Bose–Hubbard model on the two-leg ladder at filling 1/2

Each site of the infinite two-leg ladder holds any number of bosons, n = b†b. A site has 2 leg bonds and 1 rung bond.
H = −Σ_leg K_ij − 2 Σ_rung K_ij + Σ u_i, with K_ij = b_i†b_j + h.c. and u = 20n(n − 1).
Bound e, the lowest energy per site at mean density ⟨n⟩ = 1/2.

Bounds and percentage ranges are rounded outwards (lower ends down, upper ends up). Gaps and other percentages come from the printed numbers.

Anderson's bound writes H as a sum of overlapping cluster Hamiltonians h, each at least its lowest level. Single bonds need no chemical potential here. Each h conserves N = Σ n, so small N can be diagonalized (levels at or near the minimum are rounded down, to certified floors). For the tail of large N, h is bounded by a sum of one-site floors, since ±K_ij ≤ n_i + n_j.
A leg bond has h = −K₁₂ + ¼(u₁ + u₂). On |1, 1⟩, |2, 0⟩ (symmetrized) it is [0, −2; −2, 10]. For N = 0…2 the lowest levels are 0, −1.0001, −0.385. For whole n the floor is 5n² − 6n ≥ 9n − 10 on each end, so h ≥ 9N − 20, which is at least 7 from N = 3 on.
A rung bond has 2 times the h of a leg bond.
So e ≥ −1.0001 + 1/2 × (−2.0002) ≥ −2.001.

For the star of bonds around a site, let h be 0.53u + 0.47n at the centre, plus the mean of 0.26u + 0.39n − K over its 2 leg neighbours, plus 0.21u + 0.32n − K for its rung neighbour. For N = 0…4 the lowest levels are 0, −0.856, −0.8808, −0.591, 0.611. For whole n the floor is 10.6n² − 12.13n ≥ 5n − 6.53 on the centre, 2.6n² − 2.905n ≥ 5n − 5.41 on each of 2 tips and 4.2n² − 4.88n ≥ 5n − 5.68 on one tip, so h ≥ 5N − 23.03, which is at least 1.97 from N = 5 on. The stars add up to H with u replaced by u + 1.18n, so e ≥ −0.59 − 0.8808 ≥ −1.471.

Trial states bound e from above. The best Gutzwiller product of one-site states that was found has probabilities P(0), P(1), … ≈ 0.503, 0.495, 0.002, <0.001, … with |⟨b⟩| = 0.55. From its unrounded amplitudes, on-site energy 0.1059 and hopping −1.2096 give e ≤ −1.103. Products of clusters of 2 sites, holding all the rung bonds, give −1.210. Matrix-product states of bond dimension 2, 4, 8 and 12 give −1.270, −1.307, −1.311 and −1.313.

In the table, a cluster's bonds first have equal weights within a class, each with its share of its ends. Then each u, n and bond gets its own weight. The chemical potential is optimized for every entry. Sectors up to the listed N are certified one by one, on symmetric states, which hold the lowest level by Perron–Frobenius. A double star is a bond and every bond that touches it. 'With all neighbours' adds every adjacent site, and all bonds among them. A ball of radius 2 has the sites within two steps of one, and their bonds. Gaps from the reweighted bounds to −1.313 are relative to T = 1.39, the size of the hopping energy in the matrix-product state.
clusters | sites | N ≤ | states in the largest sector | e ≥ (equal) | e ≥ (reweighted) | gap | seconds
bonds | 2, 2 | 24 | 13 | −2.001 | −2.001 | 49% | 0.2
stars | 4 | 6 | 50 | −1.472 | −1.471 | 11% | 0.1
4-rings | 4 | 6 | 24 | −1.504 | −1.504 | 14% | 0.04
double stars | 6, 6 | 9 | 1001 | −1.418 | −1.390 | 5.5% | 0.9
two 4-rings on one bond | 6 | 9 | 518 | −1.410 | −1.385 | 5.2% | 0.3
bonds with all neighbours | 6, 6 | 9 | 1001 | −1.409 | −1.385 | 5.2% | 1
balls of radius 2 | 8 | 11 | 16038 | −1.364 | −1.353 | 2.9% | 4
4-rings with all neighbours | 8 | 11 | 7956 | −1.380 | −1.352 | 2.8% | 1

Once averaged over the lattice's symmetries, a state has the same ⟨n⟩, ⟨u⟩ and ⟨K⟩ throughout each class, and reweighting exploits that. The optimum of the equally weighted 4-rings with all neighbours has these uncertified averages:
part | averages | its best share of the class's u or K
α: 4 sites of degree 3 | ⟨n⟩ = 0.50, ⟨u⟩ = 0.087 | 0.83
β: 4 sites of degree 2 | ⟨n⟩ = 0.50, ⟨u⟩ = 0.076 | 0.17
2 leg bonds α–α | ⟨K⟩ = 0.60 | 0.49
2 rung bonds α–α | ⟨K⟩ = 0.79 | 0.92
4 leg bonds α–β | ⟨K⟩ = 0.64 | 0.51
2 rung bonds β–β | ⟨K⟩ = 0.87 | 0.08
After reweighting, ⟨u⟩ = 0.087 on sites, ⟨K⟩ = 0.62 on leg bonds and ⟨K⟩ = 0.82 on rung bonds. Leaving the weights of n, of u or of the bonds unoptimized gives −1.354, −1.366 or −1.380. With all weights free, also making equivalent sites agree on every P(n) up to n = 4 adds nothing visible. At the reweighted optimum (−1.352) the 8-site cluster has N = 4, and P(n) ≈ 0.502, 0.496, 0.002, <0.001, … on a site of degree 3, against 0.502, 0.496, 0.002, <0.001, … in the matrix-product state. Thus −1.352 ≤ e ≤ −1.313, and the Gutzwiller bound is too high by 15% to 18% of T.

With the hopping scaled by s, using reweighted 4-rings with all neighbours:
s | e ≥ | Gutzwiller e ≤ | its largest |⟨b⟩|
1/4 | −0.321 | −0.256 | 0.51
1/2 | −0.654 | −0.525 | 0.53
3/4 | −0.997 | −0.807 | 0.54
5/4 | −1.716 | −1.412 | 0.56
3/2 | −2.090 | −1.734 | 0.57
2 | −2.864 | −2.416 | 0.59
As e is concave in s, the true hopping energy at s = 1 is at least (−2.864 + 1.313)/1 = −1.551 and at most (−1.313 + 0.321)/0.75 < −1.322.